Eight impenetrable particles of unequal masses

Point particles of masses 1, 1, 4, 1, 1, 2, 4 and 2 keep that order in a hard box of length 1. H = −Σ(1/mᵢ)∂ᵢ², and ψ vanishes at every contact, so this is a billiard in an 8-simplex. Bound its ground energy E, in units of π².

Bounds are rounded outwards (lower ones down, upper ones up). Percentages come from the printed bounds.

Equal masses m are free fermions with E = 204/m, and adding mass lowers E, so 51 ≤ E ≤ 204.

Let s₀, …, s₈ be the gaps. Their product φ is positive, and its local energy Hφ/φ, whose minimum is a lower bound (Barta), is 2/(s₀s₁) + 2/(s₁s₂) + 1/(2s₂s₃) + 2/(s₃s₄) + 2/(s₄s₅) + 1/(s₅s₆) + 1/(2s₆s₇) + 1/(s₇s₈). Apply AM–GM with the weights (8, 7, 3, 7, 6, 5, 3, 7)/46. The resulting monomial is least at s = (8, 15, 10, 10, 13, 11, 8, 10, 7)/92, so π²E ≥ 8×46³/(6⁶·7²¹·8²⁴·10³⁵·11¹¹·12⁶·13¹³·14⁷·15¹⁵)^(1/46), or E ≥ 82.26.

Dropping the kinetic energy of every (k + 1)-th particle turns it into a wall that may stand anywhere. A block between walls costs e/length², and by Hölder the blocks together cost at least (Σ∛e)³. Unequal blocks are triangles and tetrahedra, certified by finite elements. Their e and all cube roots are rounded down.

k | frozen particles | blocks' masses and e | cost
1 | 1, 3, 5, 7 | (1) 1; (1) 1; (2) 1/2; (2) 1/2 | (1 + 1 + 0.793 + 0.793)³ ≥ 46.11
1 | 2, 4, 6, 8 | (1) 1; (4) 1/4; (1) 1; (4) 1/4 | (1 + 0.629 + 1 + 0.629)³ ≥ 34.58
2 | 1, 4, 7 | (1, 4) 2.812; (1, 2) 3.643; (2) 1/2 | (1.411 + 1.538 + 0.793)³ ≥ 52.39
2 | 2, 5, 8 | (1) 1; (4, 1) 2.812; (2, 4) 1.821 | (1 + 1.411 + 1.221)³ ≥ 47.91
2 | 3, 6 | (1, 1) 5; (1, 1) 5; (4, 2) 1.821 | (1.709 + 1.709 + 1.221)³ ≥ 99.83
3 | 1, 5 | (1, 4, 1) 10.34; (2, 4, 2) 5.861 | (2.178 + 1.802)³ ≥ 63.04
3 | 2, 6 | (1) 1; (4, 1, 1) 9.474; (4, 2) 1.821 | (1 + 2.115 + 1.221)³ ≥ 81.52
3 | 3, 7 | (1, 1) 5; (1, 1, 2) 11.25; (2) 1/2 | (1.709 + 2.240 + 0.793)³ ≥ 106.6
3 | 4, 8 | (1, 1, 4) 9.474; (1, 2, 4) 7.518 | (2.115 + 1.958)³ ≥ 67.56

Each particle moves in k of its k + 1 rows, so E ≥ 46.11 + 34.58 ≥ 80.69, E ≥ (52.39 + 47.91 + 99.83)/2 ≥ 100.0 and E ≥ (63.04 + 81.52 + 106.6 + 67.56)/3 ≥ 106.2. From above, try Πsᵃ, with a power a for each gap.

gap | adjacent Σ1/m | a | Σ(1/m)/(2a − 1) | mean s
s₀ | 1 | 5/4 | 2/3 | 3.5/34.5 = 0.101
s₁ | 1 + 1 = 2 | 7/4 | 4/5 | 4.5/34.5 = 0.130
s₂ | 1 + 1/4 = 5/4 | 3/2 | 5/8 | 4/34.5 = 0.116
s₃ | 1/4 + 1 = 5/4 | 3/2 | 5/8 | 4/34.5 = 0.116
s₄ | 1 + 1 = 2 | 7/4 | 4/5 | 4.5/34.5 = 0.130
s₅ | 1 + 1/2 = 3/2 | 3/2 | 3/4 | 4/34.5 = 0.116
s₆ | 1/2 + 1/4 = 3/4 | 5/4 | 1/2 | 3.5/34.5 = 0.101
s₇ | 1/4 + 1/2 = 3/4 | 5/4 | 1/2 | 3.5/34.5 = 0.101
s₈ | 1/2 | 1 | 1/2 | 3/34.5 = 0.087

With Σ(2a + 1) = 34.5 and the fourth column's sum, Dirichlet's integral gives π²E ≤ 33.5×32.5×(173/30)/4. A polynomial factor improves on it:

degree | terms | E ≤ | excess over 106.6 | time
0 | 1 | 159.1 | 49% | 6 ms
1 | 9 | 158.3 | 48% | 7 ms
2 | 45 | 145.1 | 36% | 10 ms
3 | 165 | 142.0 | 33% | 40 ms

So 106.6 ≤ E ≤ 142.0, where the lower bound is the cost of freezing particles 3 and 7, since each row is a bound by itself. The last trial state has the mean gaps (0.105, 0.134, 0.115, 0.115, 0.134, 0.121, 0.097, 0.095, 0.084).